Ternary alloy on the fcc lattice: how to share the energy among clusters

The infinite fcc lattice consists of the integer points (x, y, z) with x + y + z even, with metric R² = x² + y² + z². Each site holds an atom X, Y or Z. An X or Y has the energy −μ, and a pair of them has V, labelled by its symmetry class and species. Z has no energy.

class | R² | example | pairs per site
1 | 2 | (0,0,0) to (1,1,0) | 6
3 | 6 | (0,0,0) to (2,1,1) | 12

Bound the ground-state energy per site, E₀, for (V₁_XX, V₁_YY, V₁_XY, V₃_XX, V₃_YY, V₃_XY, μ_X, μ_Y) = (5, 3, −2, 1, 1, 1, 13, 4), (4, 3, 3, 1, 1, −1, 13, 3) and (5, 3, 4, 1, 2, 2, 19, 6).

Lower bounds given as decimals are rounded down. Gaps come from the printed bounds.

With θ and P the fractions of sites and of ordered pairs that hold those species, the energy per site is E = 6V₁_XX P₁_XX + 6V₁_YY P₁_YY + 12V₁_XY P₁_XY + 12V₃_XX P₃_XX + 12V₃_YY P₃_YY + 24V₃_XY P₃_XY − μ_X θ_X − μ_Y θ_Y. If a cluster's energy ε averages to E over its symmetry images, then E₀ ≥ min ε. Equal shares divide each coefficient by the number of such terms in the cluster. Optimized shares, from a linear program, move weight between terms that are congruent under the lattice's symmetries. Consistent marginals also allow differences of congruent products that are not in H, which average to zero too. Every bound is checked exactly on all states. The clusters need not be nested, and a site's letter also stands for its value.

sites | cluster | terms in θ_X, θ_Y, P₁_XX, P₁_YY, P₁_XY, P₃_XX, P₃_YY, P₃_XY | states up to symmetry
4 | a (0,−1,−1), b (2,0,0), c (1,1,0), d (1,0,1) | 4, 4, 3, 3, 6, 3, 3, 6 | 30
5 | a (0,0,0), b (2,0,0), c (1,1,0), d (0,1,1), e (2,1,1) | 5, 5, 6, 6, 12, 2, 2, 4 | 81
7 | a (0,1,−1), b (1,2,−1), c (0,0,0), d (1,1,0), e (2,2,0), f (1,0,1), g (2,1,1) | 7, 7, 12, 12, 24, 6, 6, 12 | 276
8 | a (1,0,−1), b (0,1,−1), c (−1,−1,0), d (0,0,0), e (1,1,0), f (2,2,0), g (1,0,1), k (0,1,1) | 8, 8, 13, 13, 26, 10, 10, 20 | 1215

The 4-site cluster can be checked by hand. The table below lists its states up to symmetry, with their sums of the terms in θ_X, θ_Y, P₁_XX, P₁_YY, P₁_XY, P₃_XX, P₃_YY, P₃_XY, and their energies.
For (5, 3, −2, 1, 1, 1, 13, 4), equal shares for (θ_X, θ_Y, P₁_XX, P₁_YY, P₁_XY, P₃_XX, P₃_YY, P₃_XY) are (−13/4, −1, 10, 6, −4, 4, 4, 4), which gives ε₁ ≥ −33/4. Adding (17/20)(bˣ + cˣ + dˣ) − (51/20)aˣ + (8/5)(bʸ + cʸ + dʸ) − (24/5)aʸ (aˣ is 1 if a holds X, and otherwise 0), which averages to 0, gives ε₁′ ≥ −29/5.
For (4, 3, 3, 1, 1, −1, 13, 3), equal shares are (−13/4, −3/4, 8, 6, 6, 4, 4, −4), which gives ε₂ ≥ −8. Adding −(11/8)(bˣ + cˣ + dˣ) + (33/8)aˣ − (31/8)(bʸ + cʸ + dʸ) + (93/8)aʸ + (25/8)(aˣbʸ + aˣcʸ + aˣdʸ) − (25/8)(aʸbˣ + aʸcˣ + aʸdˣ), which averages to 0, gives ε₂′ ≥ −37/8.
For (5, 3, 4, 1, 2, 2, 19, 6), equal shares are (−19/4, −3/2, 10, 6, 8, 4, 8, 8), which gives ε₃ ≥ −11/2. Adding −(1/4)(bˣ + cˣ + dˣ) + (3/4)aˣ, which averages to 0, gives ε₃′ ≥ −5.

abcd | sums of its terms | 4ε₁ | 5ε₁′ | 4ε₂ | 8ε₂′ | 4ε₃ | 2ε₃′
ZZZZ | 0, 0, 0, 0, 0, 0, 0, 0 | 0 | 0 | 0 | 0 | 0 | 0
ZZZX | 1, 0, 0, 0, 0, 0, 0, 0 | −13 | −12 | −13 | −37 | −19 | −10
ZZZY | 0, 1, 0, 0, 0, 0, 0, 0 | −4 | 3 | −3 | −37 | −6 | −3
ZZXX | 2, 0, 1, 0, 0, 0, 0, 0 | 14 | 26 | 6 | −10 | 2 | 0
ZZXY | 1, 1, 0, 0, 1, 0, 0, 0 | −33 | −29 | 8 | −26 | 7 | 3
ZZYY | 0, 2, 0, 1, 0, 0, 0, 0 | 16 | 36 | 18 | −26 | 12 | 6
ZXXX | 3, 0, 3, 0, 0, 0, 0, 0 | 81 | 114 | 57 | 81 | 63 | 30
ZXXY | 2, 1, 1, 0, 2, 0, 0, 0 | −22 | −11 | 51 | 49 | 60 | 29
ZXYY | 1, 2, 0, 1, 2, 0, 0, 0 | −29 | −16 | 53 | 33 | 57 | 28
ZYYY | 0, 3, 0, 3, 0, 0, 0, 0 | 60 | 99 | 63 | 33 | 54 | 27
XZZZ | 1, 0, 0, 0, 0, 0, 0, 0 | −13 | −29 | −13 | 7 | −19 | −8
XZZX | 2, 0, 0, 0, 0, 1, 0, 0 | −10 | −21 | −10 | 2 | −22 | −10
XZZY | 1, 1, 0, 0, 0, 0, 0, 1 | −1 | −6 | −32 | −37 | 7 | 5
XZXX | 3, 0, 1, 0, 0, 2, 0, 0 | 33 | 37 | 25 | 61 | 15 | 8
XZXY | 2, 1, 0, 0, 1, 1, 0, 1 | −14 | −18 | −5 | 6 | 36 | 19
XZYY | 1, 2, 0, 1, 0, 0, 0, 2 | 35 | 47 | −27 | −33 | 57 | 30
XXXX | 4, 0, 3, 0, 0, 3, 0, 0 | 116 | 145 | 92 | 184 | 92 | 46
XXXY | 3, 1, 1, 0, 2, 2, 0, 1 | 13 | 20 | 54 | 113 | 105 | 53
XXYY | 2, 2, 0, 1, 2, 1, 0, 2 | 6 | 15 | 24 | 58 | 118 | 60
XYYY | 1, 3, 0, 3, 0, 0, 0, 3 | 95 | 130 | 2 | 19 | 131 | 67
YZZZ | 0, 1, 0, 0, 0, 0, 0, 0 | −4 | −29 | −3 | 87 | −6 | −3
YZZX | 1, 1, 0, 0, 0, 0, 0, 1 | −1 | −21 | −32 | −7 | 7 | 3
YZZY | 0, 2, 0, 0, 0, 0, 1, 0 | 8 | −6 | 10 | 82 | 20 | 10
YZXX | 2, 1, 1, 0, 0, 0, 0, 2 | 42 | 37 | −29 | −37 | 60 | 29
YZXY | 1, 2, 0, 0, 1, 0, 1, 1 | −5 | −18 | 5 | 36 | 65 | 32
YZYY | 0, 3, 0, 1, 0, 0, 2, 0 | 44 | 47 | 47 | 125 | 70 | 35
YXXX | 3, 1, 3, 0, 0, 0, 0, 3 | 125 | 145 | 6 | −3 | 153 | 75
YXXY | 2, 2, 1, 0, 2, 0, 1, 2 | 22 | 20 | 32 | 54 | 150 | 74
YXYY | 1, 3, 0, 1, 2, 0, 2, 1 | 15 | 15 | 66 | 127 | 147 | 73
YYYY | 0, 4, 0, 3, 0, 0, 3, 0 | 104 | 130 | 108 | 216 | 144 | 72

For (5, 3, −2, 1, 1, 1, 13, 4), take species Y at (0,0,0); species X at (1,0,1); otherwise species Z, with periods (2,0,0), (0,2,0), (0,0,2) (4-site cell). Its moments (θ_X, θ_Y, P₁_XX, P₁_YY, P₁_XY, P₃_XX, P₃_YY, P₃_XY) are (1/4, 1/4, 0, 0, 1/12, 0, 0, 1/12), so E₀ ≤ −17/4. The table gives a lowest state of each cluster under equal shares, and its lower bounds. Gaps, in brackets, are relative to the ordering energy (a uniformly random configuration’s energy minus this one’s), 7/3 + 17/4 = 79/12. Consistent marginals gain nothing over optimized shares on these clusters.

sites | lowest state | equal | optimized
4 | ZZXY | −33/4 (61%) | −29/5 (24%)
5 | ZZYXX | −10 (87%) | −29/4 (46%)
7 | ZZXYXZZ | −44/7 (31%) | −47/11 (0.35%)
8 | ZZXYXYZZ | −365/52 (42%) | −17/4

So E₀ = −17/4. On 4 sites equal shares pick ZZXY, which, averaged over the cluster's symmetries, gives ⟨aʸ⟩ = 0 but ⟨bʸ⟩ = 1/3, although these are congruent.

For (4, 3, 3, 1, 1, −1, 13, 3), take species Y where 3x + z ≡ 0 mod 6; species X for 1, 5; otherwise species Z (6-site cell). Its moments are (1/3, 1/6, 1/18, 0, 1/18, 1/18, 0, 1/9), so E₀ ≤ −7/2. Gaps, in brackets, are relative to the ordering energy, 10/3 + 7/2 = 41/6. Consistent marginals gain nothing over optimized shares on these clusters.

sites | lowest state | equal | optimized
4 | XZZY | −8 (66%) | −37/8 (16%)
5 | XXZYY | −62/5 (130%) | −41/6 (49%)
7 | ZXXZZZY | −43/7 (39%) | −41/9 (15%)
8 | XXYZZYXX | −10.758 (106%) | −103/28 (2.6%)

So −103/28 ≤ E₀ ≤ −7/2. On 4 sites equal shares pick XZZY, which gives ⟨aˣ⟩ = 1 but ⟨bˣ⟩ = 0.

For (5, 3, 4, 1, 2, 2, 19, 6), take species X at (0,0,0); otherwise species Z, with periods (2,0,0), (0,2,0), (0,0,2) (4-site cell). Its moments are (1/4, 0, 0, 0, 0, 0, 0, 0), so E₀ ≤ −19/4. Gaps, in brackets, are relative to the ordering energy, 35/3 + 19/4 = 197/12. Consistent marginals gain nothing over optimized shares on these clusters.

sites | lowest state | equal | optimized
4 | XZZX | −11/2 (4.6%) | −5 (1.5%)
5 | ZZZXX | −38/5 (17%) | −19/3 (9.6%)
7 | ZZXZXZZ | −38/7 (4.1%) | −19/4
8 | ZZXZXXZZ | −501/104 (0.41%) | −19/4

So E₀ = −19/4.

The linear programs for the two largest clusters took 0.1 s on 7 sites and 0.5 s on 8 sites.